A spin-5 Bose gas with collision energies 1, 7, 0, 0, 4, 1: bounds for all particle numbers

N bosons of spin f = 5 share one spatial mode, so each has 11 states. With n_F the number of pairs of total spin F = 0, 2, 4, 6, 8, 10,
H = n₀ + 7 n₂ + 4 n₈ + n₁₀.
Bound the ground-state energy E_N for every N, and the energy per pair e = lim 2E_N/N².

Bounds are rounded outwards (lower ones down, upper ones up), and the certificate's constant and x_F terms down. Gaps and percentages come from the printed numbers, and pair fractions are rounded to sum to 1.

The energy per pair is linear in the fractions x_F of pairs with each F, and any condensate bounds it from above. In one Zeeman state the x_F are squared Clebsch–Gordan coefficients, and the energies are about 1 for |5⟩, 2.421 for |4⟩, 1.428 for |3⟩, 1.188 for |2⟩, 2.316 for |1⟩ and 1.972 for |0⟩. The lowest has x = (0, 0, 0, 0, 0, 1). Among all superpositions of two Zeeman states, the following have the two lowest interior minima. The state √p |5⟩ + √(1 − p) |−2⟩ has at most p² + 1.1878 (1 − p)² + (4786/4199) p(1 − p), which is at most 0.824 at p = 0.59. The state √p |5⟩ + √(1 − p) |−3⟩ has at most p² + (2307/1615) (1 − p)² + 1.3927 p(1 − p), which is at most 0.911 at p = 0.707. Varying all 11 amplitudes gives e ≤ 0.823, with x ≈ (0, 0.010, 0.246, 0.330, 0.114, 0.300).

For k = 1, …, 10, the rank-k multipole's square, N + 2 Σ R_k(F) n_F with the 6j symbol R_k(F) = 11{5 5 F; 5 5 k}, isn't negative. So G_k = Σ R_k(F) x_F ≥ −1/(N − 1), which tends to 0. Minimizing over the x_F under such conditions bounds e from below. Start from e ≥ 0 at x₄ = 1, and each time impose the violated one that gains most. Bounds come from the unrounded minima.
1. G₁ = (−30 x₀ − 27 x₂ − 20 x₄ − 9 x₆ + 6 x₈ + 25 x₁₀)/30 is −2/3 there. Imposing G₁ ≥ 0 gives e ≥ 0.264, at x₆ = 25/34 and x₁₀ = 9/34. In its place, G₄ (which was −0.46) would give no gain and G₇ (which was −0.41) would give no gain.
2. G₅ = (−156 x₀ + 22 x₂ + 40 x₄ − 59 x₆ + 66 x₈ + 9 x₁₀)/156 is −0.263 there. Imposing G₅ ≥ 0 gives e ≥ 0.374, at x₄ ≈ 0.339, x₆ ≈ 0.287 and x₁₀ ≈ 0.374. In its place, G₆ (which was −0.066) would give 0.339 and G₂ (which was −0.13) would give 0.313.
3. G₇ = (−6630 x₀ + 3366 x₂ − 2720 x₄ + 2439 x₆ + 1089 x₈ + 25 x₁₀)/6630 is −0.0321 there. Imposing G₇ ≥ 0 gives e ≥ 0.534, at x₄ = 43/143, x₆ = 58/187, x₈ = 12/247 and x₁₀ = 110/323. In its place, G₄ (which was −0.053) would give 0.501.
4. G₄ = (234 x₀ + 36 x₂ − 107 x₄ + 36 x₆ + 36 x₈ + 36 x₁₀)/234 is −7/234 there. Imposing G₄ ≥ 0 gives e ≥ 0.549, at x₄ ≈ 0.252, x₆ ≈ 0.266, x₈ ≈ 0.022 and x₁₀ ≈ 0.460.
All 10 now hold. As Σ x_F = 1,
x₀ + 7 x₂ + 4 x₈ + x₁₀ ≥ 0.5492 + 6.17 G₅ + 4.64 G₇ + 0.498 G₄ + 10.7628 x₀ + 3.1483 x₂,
so for every N, 0.5492 N(N − 1) − 11.308 N ≤ 2E_N ≤ 0.823 N(N − 1). This certificate is rounded.

Unrounded, the best condensate has, for k ≤ 8, G₁ ≈ 0.00057, G₂ ≈ 0.041, G₃ ≈ 0.25, G₄ ≈ 0.0032, G₅ ≈ 0.0052, G₆ ≈ 0.047, G₇ ≈ 0.045, G₈ ≈ 0.15. With its energy rounded up to 0.823, the excess of 0.2738 over 0.5492 comes from the certificate's terms (multiplier times value in the unrounded state), led by 4.64·0.0451 for G₇ (76%), 6.17·0.00516 for G₅ (12%) and 3.1483·0.00967 for x₂ (11%).

Any q of the bosons have at least the q-particle ground energy, so that energy per pair also bounds e. It can be taken for the plain H, or after subtracting the best multiples of the G_k.
q | levels | e ≥, plain | e ≥, with G_k | gap | time
2 | 6 | 0.000 | 0.549 | 26% | 1 ms
3 | 18 | 0.000 | 0.549 | 26% | 90 ms
4 | 55 | 0.322 | 0.549 | 26% | 0.3 s
6 | 338 | 0.387 | 0.580 | 23% | 0.7 s
Gaps are shares of 125/66 − 0.823, the gain over the mean pair energy. So 0.580 ≤ e ≤ 0.823, with the lower bound from the row q = 6, whose own certificate isn't printed. With the energy capped at that upper bound, the linear program proves that the optimal condensate has x₀ ≤ 0.025 and a spin per boson, √(30 G₁), of at most 4.32.

At finite N, the bounds on E_N are:
N | ≥ (same certificate) | ≥ (linear program at this N) | ≤ (diagonalization) | ≤ (condensate)
5 | −22.8 | 0.8 | 3.9 | 8.3
6 | −25.7 | 2.1 | 5.9 | 12.4
8 | −29.9 | 5.9 | 15.6 | 23.1
9 | −31.2 | 8.3 | 20.7 | 29.7
12 | −31.7 | 17.8 | 41.6 | 54.4